Stretching zero-point energy of (dichlorofluoromethyl)silane

Consider the 7 bonds of (dichlorofluoromethyl)silane (SMILES FC([SiH3])(Cl)Cl), leaving out all other motion: 1 and 2 are C–Cl (1.804 Å, a = 1.75 Å⁻¹); 3 is C–F (1.354 Å, a = 2.14 Å⁻¹); 4 is C–Si (1.931 Å, a = 1.48 Å⁻¹); 5 and 6 are Si–H (1.487 Å, a = 1.46 Å⁻¹); 7 is Si–H (1.484 Å, a = 1.46 Å⁻¹). With Δrᵢ a bond's extension and aᵢ its Morse parameter, let xᵢ = aᵢΔrᵢ ∈ ℝ, pᵢ = −i∂/∂xᵢ and yᵢ = 1 − exp(−xᵢ). Wilson's kinetic matrix and B3LYP/def2-SVP force constants, rounded and without couplings under 0.4%, give symmetric matrices g and f. In cm⁻¹, H = p·gp + y·fy, with

p·gp = 5.78(p₁² + p₂²) + 10.5p₃² + 4.4p₄² + 36.9(p₅² + p₆² + p₇²) − 2.9p₁p₂ − 3.3(p₁p₃ + p₂p₃) − 2.5(p₁p₄ + p₂p₄) − 3.1p₃p₄ − 0.78(p₄p₅ + p₄p₆) − 0.81p₄p₇ − 0.91p₅p₆ − 0.94(p₅p₇ + p₆p₇),
y·fy = 22900(y₁² + y₂²) + 31800y₃² + 30200y₄² + 34600(y₅² + y₆²) + 35100y₇² + 7200y₁y₂ + 8300(y₁y₃ + y₂y₃) + 2200(y₁y₄ + y₂y₄) + 260(y₁y₅ + y₂y₆) + 230(y₁y₆ + y₂y₅) + 270(y₁y₇ + y₂y₇) + 3700y₃y₄ + 360(y₃y₅ + y₃y₆) + 440(y₄y₅ + y₄y₆) + 510y₅y₆ + 500(y₅y₇ + y₆y₇).

Bound its lowest eigenvalue E. All claims are about this model, not about experiment.

Bounds, including any figure marked "at least", are rounded outwards (lower ones down, upper ones up); within lower bounds, ε and d·η/2 are rounded up, and the bonds' energies down. The percentages below come from the printed numbers.

Uncoupled, each bond would be a Morse oscillator with energy √(gᵢᵢfᵢᵢ) − gᵢᵢ/4, in all 2·362.371 + 575.216 + 363.427 + 2·1120.704 + 1128.839 = 5033.632. Since |2gᵢⱼpᵢpⱼ| ≤ ε(gᵢᵢpᵢ² + gⱼⱼpⱼ²) for ε = |gᵢⱼ|/√(gᵢᵢgⱼⱼ), and likewise for f, paying for the cross terms leaves the shares (0.289, 0.289, 0.347, 0.181, 0.943, 0.943, 0.942) of the gᵢᵢ and (0.631, 0.631, 0.62, 0.842, 0.961, 0.961, 0.974) of the fᵢᵢ. So E ≥ 2·154.94 + 267.11 + 142.1 + 2·1066.94 + 1081.42 = 3934.39, and with one quantum in bond 4 the next level is at least 4217.41.

Completing a square with any vector field F(x) gives p·gp ≥ div F − F·g⁻¹F. Take F = N(y − η) for a matrix N with diagonal d, so that div F = Σdᵢ(1 − yᵢ), and put η = f⁻¹d/2. What remains is a quadratic form, and

E ≥ tr N − d·η/2 whenever f − Nᵀg⁻¹N ⪰ 0.

For N = diag(223.2, 223.2, 409.9, 171.5, 1112.5, 1112.5, 1116.8) that matrix has the pivots 10400, 9950, 7510, 9690, 837, 669, 9.08, and E ≥ 4369.6 − 28.27. The choice N = √(gf) makes the matrix vanish. Its trace is half the sum of the harmonic frequencies 468.2, 747.1, 807.9, 1139.3, 2250.7, 2265.4, 2279.2, which before their rounding is at least 4978.85. It has d = (338.09, 338.09, 561.02, 344.20, 1129.77, 1129.77, 1137.92) and η = (0.00484, 0.00484, 0.00710, 0.00468, 0.0160, 0.0160, 0.0159), whose unrounded values give d·η/2 ≤ 31.58.

From above, take the product of exp(−bᵢ(1 − mᵢ)xᵢ + bᵢyᵢ), with b = (62.94, 62.94, 55.03, 82.85, 30.62, 30.62, 30.84) and means ⟨y⟩ = m = (0.0053, 0.0053, 0.00723, 0.00497, 0.016, 0.016, 0.0159). Its energy is 2501.80 (kinetic) + 2502.02 (variances) + 32.04 (m·fm). Ritz's method multiplies it by polynomials in y. Each distance below is to the best opposite bound, 4947.27 or 4947.63, relative to the anharmonic correction 31.58.

method | bound | distance | time
N diagonal | ≥ 4341.33 | 1920% | 30 ms
N on bonds that meet (31 entries) | ≥ 4943.2 | 14% | 50 ms
N full (49 entries) | ≥ 4947.27 | 1.1% | 20 ms
degree 0 (1 function) | ≤ 5035.9 | 281% | 40 ms
degree 2 (36 functions) | ≤ 4959.9 | 40% | 40 ms
degree 4 (330 functions) | ≤ 4949.6 | 7.4% | 60 ms
degree 6 (1716 functions) | ≤ 4947.92 | 2.1% | 100 ms
degree 8 (6435 functions) | ≤ 4947.63 | 1.1% | 400 ms

Temple's inequality cannot start, since 4217.41 is 730 below the trial energy. So 4947.27 ≤ E ≤ 4947.63 for (dichlorofluoromethyl)silane, and the uncoupled value is too high by at least 86.

Forcing some entries of N to zero, and maximizing its trace again, shows what the 5 kinds of pair with the largest |NᵢⱼNⱼᵢ| are worth; the loss is the fall in the lower bound. Couplings are relative to the geometric mean of the diagonal, and the correlation of the y's is the Ritz state's.

pairs | bonds | in g | in f | correlation | loss
(1,4) (2,4) | C–Cl, C–Si | −0.248 | 0.042 | −0.160 | 150
(3,4) | C–F, C–Si | −0.228 | 0.060 | −0.140 | 96
(1,2) | C–Cl, C–Cl | −0.251 | 0.157 | −0.212 | 59
(1,3) (2,3) | C–Cl, C–F | −0.212 | 0.154 | −0.173 | 79
(4,7) | C–Si, Si–H | −0.032 | 0 | −0.014 | 6.5

For other masses, recalculate the full N, and the Ritz value at degree 8 with b and m adapted to the new g. A deuteron on bond 5 makes g₅₅ = 19.09 and 4634.20 ≤ E ≤ 4634.55. A deuteron on bond 7 makes g₇₇ = 19.09 and 4631.94 ≤ E ≤ 4632.29. In this model deuterium therefore prefers bond 7 (Si–H), by at least 1.9 cm⁻¹.

Gaps and ratios use the printed bounds unless stated. Intermediate decimals and uncertified values are each rounded from full precision. The final lower bound is that of the full N, kept to eight decimals.